Bound states of a network with five attractive vertices and four leads

The wires are AB, CD, IK of length 1; BC, BD, BE of length 2; CF, DG, FL, GH, HI, IJ, IL of length 3. Half-infinite leads start at A, C, D and H. A continuous ψ has the energy ∫ψ′² + Σαψ(vertex)², with α = −2 at B and K; α = −1 at A, I and L; α = 0 at D, E and H; α = 1 at C, F, G and J. Count the levels λ = −κ² below the continuum, and bound them.

Bounds on λ and κ are rounded outwards (lower ones down, upper ones up), and for the supersolution κ coth κℓ is rounded down and κ/sinh κℓ up. Percentages and factors come from the printed bounds, and are rounded up.

For given vertex values, named after the vertices, the least energy is approached with ψ linear on the wires and nearly constant on the leads:

B²/2 + 17C²/6 + 11D²/6 + E²/2 + 5F²/3 + 5G²/3 + 2H²/3 + I² + 4J²/3 − K² − L²/3 − 2AB − BC − BD − BE − 2CD − 2CF/3 − 2DG/3 − 2FL/3 − 2GH/3 − 2HI/3 − 2IJ/3 − 2IK − 2IL/3
= (1/2)(E − B)² + (4/3)(J − I/4)² − (K + I)² + (5/3)(F − C/5 − L/5)² + (5/3)(G − D/5 − H/5)² + (3/5)(H − D/9 − 5I/9)² + (187/108)(I − 4D/187 − 36L/187)² − (434/935)(L + 187C/1302 + 10D/651)² + (5422/1953)(C − 1953B/10844 − 1951D/5422)² + (3793/2711)(D − 7373B/15172)² − (25517/60688)(B + 60688A/25517)² + (60688/25517)A².

With three negative squares, there are exactly three negative levels.

Cutting every wire at its midpoint lowers all levels, and forcing ψ = 0 at a vertex's neighbours raises the lowest. Either way, each attractive vertex is left at the centre of a star, whose κ solves one equation.

vertex | cut star | pinned star
A | κ[1 + tanh(κ/2)] = 1, κ ≤ 0.739 | unbound: Σ1/ℓ = 1 ≥ 1
B | κ[tanh(κ/2) + 3 tanh(κ)] = 2, κ ≤ 0.826 | unbound: Σ1/ℓ = 5/2 ≥ 2
I | κ[tanh(κ/2) + 3 tanh(3κ/2)] = 1, κ ≤ 0.48 | unbound: Σ1/ℓ = 2 ≥ 1
K | κ[tanh(κ/2)] = 2, κ ≤ 2.4 | κ[coth(κ)] = 2, κ ≥ 1.91
L | κ[2 tanh(3κ/2)] = 1, κ ≤ 0.661 | κ[2 coth(3κ)] = 1, κ ≥ 0.429

So −5.76 ≤ λ₁ ≤ −3.64.

For given vertex values, the least energy plus κ²∫ψ² is a quadratic form. Its matrix Q has the diagonal α + κ×(leads) + Σκ coth κℓ and the off-diagonals −κ/sinh κℓ. At κ = 1.97, (κ coth κℓ, κ/sinh κℓ) is (2.048, 0.561) for ℓ = 1; (1.971, 0.077) for ℓ = 2; (1.970, 0.011) for ℓ = 3. Rounded down and applied to (1, 1, 1, 1, 1, 1, 1, 1, 2, 1, 24, 1), Q gives

A: 3.018×1 − 0.561×1 = 2.457
B: 5.961×1 − 0.561×1 − 0.077×(1 + 1 + 1) = 5.169
C: 8.959×1 − 0.077×1 − 0.561×1 − 0.011×1 = 8.31
D: 7.959×1 − 0.077×1 − 0.561×1 − 0.011×1 = 7.31
E: 1.971×1 − 0.077×1 = 1.894
F: 4.940×1 − 0.011×(1 + 1) = 4.918
G: 4.940×1 − 0.011×(1 + 1) = 4.918
H: 5.910×1 − 0.011×(1 + 2) = 5.877
I: 6.958×2 − 0.011×(1 + 1 + 1) − 0.561×24 = 0.419
J: 2.970×1 − 0.011×2 = 2.948
K: 0.048×24 − 0.561×2 = 0.03
L: 2.940×1 − 0.011×(1 + 2) = 2.907

Such a positive vector with no negative row (a supersolution) makes Q positive semidefinite, so λ₁ ≥ −3.8809. In general Q has one negative pivot for each level below −κ². Take the pivots from A to L.

At κ = 1.967 they are 3.01, 5.85, 8.95, 7.91, 1.97, 4.93, 4.93, 5.90, 6.95, 2.97, 0.00016, 2.93, and at 1.966 the negative one is K's −0.00079, so −3.8691 ≤ λ₁ ≤ −3.8651.
At κ = 0.652 they are 0.790, 0.304, 3.74, 2.21, 0.016, 2.22, 2.13, 1.99, 2.16, 1.66, −1.27, 0.330, and at 0.651 the negative ones are E's −0.0062 and K's −1.3, so −0.4252 ≤ λ₂ ≤ −0.4238.
At κ = 0.466 they are 0.537, −0.749, 3.95, 2.82, 0.841, 2.04, 2.03, 1.49, 1.61, 1.49, −1.52, 0.00029, and at 0.465 the negative ones are B's −0.76, K's −1.5 and L's −0.0014, so −0.21716 ≤ λ₃ ≤ −0.21622.

Against those upper bounds, κ² of the deepest cut stars overstates the binding energies by at most 50%, 61% and a factor of 2.6, and the supersolution, with κ set just above the numerical ground state's, overstates the first by at most 0.41%.